The order of the low levels of He₃⁴⁺ (line with spacings R and 3R/2, R = 1.25 bohr)

Two electrons move in the continuum around fixed nuclei: He(1), He(2) and He(3) lie on a line in that order, with spacings R and 3R/2, where R = 1.25. In atomic units Ĥ = h₁ + h₂ + 1/r₁₂, with h = −∇²/2 − 2/r_He(1) − 2/r_He(2) − 2/r_He(3). Energies omit the nuclear repulsion, 4/1.25 + 4/1.875 + 4/3.125 ≈ 6.613. The point group is C∞v, of whose rotations about the z axis only multiples of 45° are used to sort the states. Levels are numbered 1¹Σ⁺, 2¹Σ⁺, … in each sector. How much of their order can be proved?

Bounds are rounded outwards (lower ones down, upper ones up). Gaps come from the printed numbers.

The states of h below −0.82 are counted by the eigenvalues above 1 of its Birman–Schwinger kernel. Expanding that in 1950 Sturmians, with a bound on the rest, shows that eigenvalue number 32 is at most 0.986, so there are only 31: 11×σ + 6×π + 3×δ + φ. Gaussian orbitals |i⟩ approximate those, and 3×π + 5×σ + δ more allow for correlation. Bounds on their residuals prove h ≥ Σ eᵢ|i⟩⟨i| − 0.82(1 − P), where P projects on all 44. These are the main ones used below, with their radius about the centre of charge, their mean inverse distance from each kind of centre (which shows where they sit) and their e:

orbital | √⟨r²⟩ | ⟨1/r_He(1)⟩ | ⟨1/r_He(2)⟩ | ⟨1/r_He(3)⟩ | e
1σ | 1.06 | 1.24 | 1.75 | 0.48 | −4.856
2σ | 1.60 | 0.96 | 0.78 | 1.30 | −3.853
3σ | 1.64 | 1.10 | 1.08 | 1.16 | −3.436
1π | 1.68 | 0.63 | 0.77 | 0.46 | −2.438
4σ | 2.2 | 0.52 | 0.69 | 0.51 | −2.015

Without repulsion a configuration has its bare energy, the sum of its e. A state with an electron outside P is only known to lie above −4.856 − 0.82 = −5.676, a ceiling on every bound from these orbitals. Bazley's projection restores part of the repulsion: by Cauchy–Schwarz, 1/r₁₂ is at least the operator that is (Q r₁₂ Q)⁻¹ on a set Q of configurations and 0 elsewhere, so that replacement lowers every level. Here Q holds all 1936 products, and the true Ĥ in the same space gives upper bounds (20 s). Each gap is relative to the level's distance below the one-electron ion at −4.851.

level | leading configuration (uncertified) | its bare energy | lower | upper | gap
1¹Σ⁺ | (1σ)² 93% | −4.856 − 4.856 = −9.712 | −8.706 | −8.650 | 1.5%
1³Σ⁺ | 1σ 2σ 93% | −4.856 − 3.853 = −8.709 | −8.193 | −8.182 | 0.33%
2¹Σ⁺ | 1σ 2σ 77% | −4.856 − 3.853 = −8.709 | −8.072 | −8.050 | 0.69%
2³Σ⁺ | 1σ 3σ 94% | −4.856 − 3.436 = −8.292 | −7.670 | −7.650 | 0.71%
3¹Σ⁺ | 1σ 3σ 56% | −4.856 − 3.436 = −8.292 | −7.341 | −7.265 | 3.1%
4¹Σ⁺ | (2σ)² 65% | −3.853 − 3.853 = −7.706 | −7.005 | −6.960 | 2.1%
3³Σ⁺ | 2σ 3σ 98% | −3.853 − 3.436 = −7.289 | −6.853 | −6.840 | 0.65%
1³Π | 1σ 1π 96% | −4.856 − 2.438 = −7.294 | −6.704 | −6.690 | 0.76%
1¹Π | 1σ 1π 90% | −4.856 − 2.438 = −7.294 | −6.628 | −6.602 | 1.5%
4³Σ⁺ | 1σ 4σ 96% | −4.856 − 2.015 = −6.871 | −6.386 | −6.373 | 0.85%
5¹Σ⁺ | 1σ 4σ 80% | −4.856 − 2.015 = −6.871 | −6.341 | −6.317 | 1.6%

The same calculation puts every other level at −6.316 or above, so exactly 5·1 + 1·2 + 4·3 + 1·6 = 25 states lie lower, counting each level's spin and spatial degeneracy. The proved order is 1¹Σ⁺ < 1³Σ⁺ < 2¹Σ⁺ < 2³Σ⁺ < 3¹Σ⁺ < 4¹Σ⁺ < 3³Σ⁺ < 1³Π < 1¹Π < 4³Σ⁺ < 5¹Σ⁺.

Separate Temple–Lehmann bounds with correlated Gaussians narrow 1¹Σ⁺ to [−8.654789, −8.654625], 1³Σ⁺ to [−8.183181, −8.183001] and 1³Π to [−6.691944, −6.691140].

Where one configuration makes up at least half of both a triplet and a singlet of the same symmetry, the best of these enclosures test Hund's rule. The means are those of the pure configuration in each spin:

configuration | levels | ⟨r₁₂⟩ | ⟨1/r₁₂⟩ | singlet − triplet | lower level
1σ 2σ | 1³Σ⁺, 2¹Σ⁺ | 2.07, 1.66 | 0.564, 0.861 | [0.111001, 0.133181] | triplet
1σ 3σ | 2³Σ⁺, 3¹Σ⁺ | 1.89, 1.66 | 0.622, 1.00 | [0.309, 0.405] | triplet
1σ 1π | 1³Π, 1¹Π | 1.85, 1.66 | 0.635, 0.782 | [0.063140, 0.089944] | triplet
1σ 4σ | 4³Σ⁺, 5¹Σ⁺ | 2.23, 2.19 | 0.518, 0.625 | [0.032, 0.069] | triplet